Ground-state bootstrap of a Fermi–Pasta–Ulam–Tsingou chain with fixed ends

On the whole of ℝ³, with ħ = 1, H = 0.5p_x² + p_y² + 0.5p_z² + V and
  V = 0.1[x⁴ + (y − x)⁴ + (z − y)⁴ + z⁴].
Bound the ground energy E₀ on both sides.

Bounds, including derived ones, are rounded outwards (lower ones down, upper ones up). Widths and growth factors come from the printed numbers, and keep two significant digits.

Expanded, V = 0.2x⁴ − 0.4x³y + 0.6x²y² − 0.4xy³ + 0.2y⁴ − 0.4y³z + 0.6y²z² − 0.4yz³ + 0.2z⁴. The ground state is invariant under (x, y, z) → (−x, −y, −z) and (x, z) → (z, x). The partial derivatives of V are
  V_x = 0.8x³ − 1.2x²y + 1.2xy² − 0.4y³
  V_y = −0.4x³ + 1.2x²y − 1.2xy² + 0.8y³ − 1.2y²z + 1.2yz² − 0.4z³
  V_z = −0.4y³ + 1.2y²z − 1.2yz² + 0.8z³
Stationarity, ⟨[H, O]⟩ = 0, gives
  O = xp_x: ⟨p_x²⟩ = 0.8⟨x⁴⟩ − 1.2⟨x³y⟩ + 1.2⟨x²y²⟩ − 0.4⟨xy³⟩
  O = yp_y: ⟨p_y²⟩ = −0.2⟨x³y⟩ + 0.6⟨x²y²⟩ − 0.6⟨xy³⟩ + 0.4⟨y⁴⟩ − 0.6⟨y³z⟩ + 0.6⟨y²z²⟩ − 0.2⟨yz³⟩
  O = 2xp_y − yp_x: −0.8⟨x⁴⟩ + 1.6⟨x³y⟩ − 1.2⟨x²y²⟩ + 0.4⟨xy³⟩ − 2.4⟨xy²z⟩ + 2.4⟨xyz²⟩ − 0.8⟨xz³⟩ + 0.4⟨y⁴⟩ = 0
  O = 0.5yp_z − zp_y: 0.4⟨x³z⟩ − 1.2⟨x²yz⟩ + 1.2⟨xy²z⟩ − 0.2⟨y⁴⟩ − 0.2⟨y³z⟩ + 0.6⟨y²z²⟩ − 0.8⟨yz³⟩ + 0.4⟨z⁴⟩ = 0
So E₀ = ⟨ε⟩, with ε = 0.6x⁴ − 1.2x³y + 1.8x²y² − 1.2xy³ + 0.6y⁴ − 1.2y³z + 1.8y²z² − 1.2yz³ + 0.6z⁴.

Every state has ⟨O†O⟩ ≥ 0, and the ground state also has ⟨O†[H, O]⟩ ≥ 0, as O cannot lower its energy. For O = ∂_x + W, with a polynomial W, these are ⟨P⟩ ≥ 0 and ⟨N⟩ ≥ 0, where
  P = xV_x + W² − W_x, N = ½V_xx − 2WV_x + 0.5W_x² + W_y² + 0.5W_z², and likewise in the other variables, with their own ⟨p²⟩ from above as the first term of P.

From below:
  O = ∂_x + 0.8x − 0.2y − 0.1z: P₁ = 0.8x⁴ − 1.2x³y + 1.2x²y² − 0.4xy³ + 0.64x² − 0.32xy − 0.16xz + 0.04y² + 0.04yz + 0.01z² − 0.8
  O = ∂_y − 0.2x + 0.6y − 0.2z: P₂ = −0.2x³y + 0.6x²y² − 0.6xy³ + 0.4y⁴ − 0.6y³z + 0.6y²z² − 0.2yz³ + 0.04x² − 0.24xy + 0.08xz + 0.36y² − 0.24yz + 0.04z² − 0.6
  O = ∂_z − 0.1x − 0.2y + 0.8z: P₃ = −0.4y³z + 1.2y²z² − 1.2yz³ + 0.8z⁴ + 0.01x² + 0.04xy − 0.16xz + 0.04y² − 0.32yz + 0.64z² − 0.8
  ε − 0.5P₁ − P₂ − 0.5P₃ = 0.2x⁴ − 0.4x³y + 0.6x²y² − 0.4xy³ + 0.2y⁴ − 0.4y³z + 0.6y²z² − 0.4yz³ + 0.2z⁴ − 0.365x² + 0.38xy + 0.08xz − 0.4y² + 0.38yz − 0.365z² + 1.4
This equals 0.97 + Σ vᵀGv, where the positive pivots of G's Gaussian elimination show that it is a sum of squares:
  v = (z², yz, y², xy, x², 1), G = [0.2, −0.2, 0.098, 0, 0, −0.203; −0.2, 0.404, −0.2, 0, 0, 0.212; 0.098, −0.2, 0.2, −0.2, 0.098, −0.209; 0, 0, −0.2, 0.404, −0.2, 0.212; 0, 0, 0.098, −0.2, 0.2, −0.203; −0.203, 0.212, −0.209, 0.212, −0.203, 0.43], pivots ≈ 0.20, 0.20, 0.10, 0.0079, 0.10, 0.017
  v = (z, y, x), G = [0.041, −0.022, 0.04; −0.022, 0.018, −0.022; 0.04, −0.022, 0.041], pivots ≈ 0.041, 0.0062, 0.0019
Hence E₀ ≥ 0.97.

From above:
  O = ∂_x + 1.8x − 0.1y: N₄ = −2.88x⁴ + 4.48x³y − 4.56x²y² + 1.68xy³ − 0.08y⁴ + 1.2x² − 1.2xy + 0.6y² + 1.63
  O = ∂_y − 0.1x + 1.3y − 0.1z: N₅ = −0.08x⁴ + 1.28x³y − 0.08x³z − 3.36x²y² + 0.24x²yz + 3.28xy³ − 0.48xy²z + 0.24xyz² − 0.08xz³ − 2.08y⁴ + 3.28y³z − 3.36y²z² + 1.28yz³ − 0.08z⁴ + 0.6x² − 1.2xy + 1.2y² − 1.2yz + 0.6z² + 1.7
  O = ∂_z − 0.1y + 1.8z: N₆ = −0.08y⁴ + 1.68y³z − 4.56y²z² + 4.48yz³ − 2.88z⁴ + 0.6y² − 1.2yz + 1.2z² + 1.63
  −ε − 0.28N₄ − 0.42N₅ − 0.28N₆ = 0.24x⁴ − 0.592x³y + 0.0336x³z + 0.888x²y² − 0.1008x²yz − 0.648xy³ + 0.2016xy²z − 0.1008xyz² + 0.0336xz³ + 0.3184y⁴ − 0.648y³z + 0.888y²z² − 0.592yz³ + 0.24z⁴ − 0.588x² + 0.84xy − 0.84y² + 0.84yz − 0.588z² − 1.6268
This equals −2.5 + vᵀGv:
  v = (z², yz, y², xz, xy, x², 1), G = [0.24, −0.296, 0.151, 0.0168, −0.023, −0.0178, −0.294; −0.296, 0.586, −0.324, −0.0274, 0.091, −0.023, 0.42; 0.151, −0.324, 0.3184, 0.0098, −0.324, 0.151, −0.42; 0.0168, −0.0274, 0.0098, 0.0356, −0.0274, 0.0168, 0; −0.023, 0.091, −0.324, −0.0274, 0.586, −0.296, 0.42; −0.0178, −0.023, 0.151, 0.0168, −0.296, 0.24, −0.294; −0.294, 0.42, −0.42, 0, 0.42, −0.294, 0.8732], pivots ≈ 0.24, 0.22, 0.14, 0.034, 7.8×10⁻⁴, 0.085, 0.034
Hence E₀ ≤ 2.5.

Give weight 1 to x, y and z and weight 2 to each momentum. Both conditions, for all O up to a total weight, and stationarity, for products of two such O, form a semidefinite program in the moments. Its least and greatest ⟨H⟩ bound E₀, and its duals are checked exactly. The width between the bounds is relative to the zero-point energy, E₀ − min V ≈ 1.52.

constraints | free moments | lower | upper | width | seconds
⟨V⟩ with position moments only | 13 | 0 | none | — | 0.02
weight 2, without ⟨O†[H, O]⟩ ≥ 0 | 12 | 1.07 | none | — | 0.03
weight 2 (13 operators) | 12 | 1.07 | 2.22 | 0.76 | 0.05
weight 3 (32 operators) | 32 | 1.5152 | 1.561 | 0.030 | 0.1
weight 4 (71 operators) | 65 | 1.518732 | 1.51931 | 3.8×10⁻⁴ | 0.7
weight 5 (140 operators) | 129 | 1.51875695 | 1.5187585 | 1.0×10⁻⁶ | 6
weight 6 (259 operators) | 225 | 1.51875710 | 1.51875712 | 1.3×10⁻⁸ | 67

Trial states give E₀ ≤ 1.70 (Hartree product) and E₀ ≤ 1.51875711 (24 oscillator states a variable). The bootstrap's upper bound passes the first at weight 3.

With constraints left out at weight 4, each bound's distance from the opposite end of the best interval, [1.51875710, 1.51875711], grows by the factor in brackets:

restriction | lower | upper
momenta appear in no product | 1.5094 (×370) | 2.07 (×1000)
no product of two momenta | 1.51847 (×11) | 1.51945 (×1.3)
no O above weight 2 mixes variables | 1.38 (×5500) | 1.78 (×470)
⟨O†O⟩ only to weight 3 | 1.5159 (×110) | 1.532 (×24)
no O of weight 4 acts on y | 1.5171 (×66) | 1.541 (×40)

The same constraints bound other means. The further columns are uncertified.

mean of | certified at weight 4 | a loose optimum at weight 2, without ⟨O†[H, O]⟩ ≥ 0 | Hartree product state
x² | [0.52039, 0.52132] | 0.7453 | 0.41
y² | [0.7262, 0.7280] | 1.02 | 0.49
xy | [0.22129, 0.22214] | 0.33 | 0 within 10⁻⁴
xz | [0.10346, 0.10430] | 0.17 | 0 within 10⁻⁴
x⁴ | [0.7525, 0.7539] | 0.5733 | 0.47
p_x² | [0.56489, 0.56523] | 0.40 | 0.62

The loose optimum has ⟨x⁴⟩/⟨x²⟩² = 1.03, while the true ratio is in [2.768, 2.784]. The covariance of x and y is in [0.22129, 0.22214], so they are correlated. O = x + 0.56y + z − 0.03x³ − 0.02x²y − 0.01x²z − 0.01xz² − 0.02yz² − 0.03z³ has zero mean, ⟨O[H, O]⟩ ≤ 1.176 and ⟨O²⟩ ≥ 1.7716, so E₁ − E₀ ≤ 0.664 (diagonalization gives 0.662).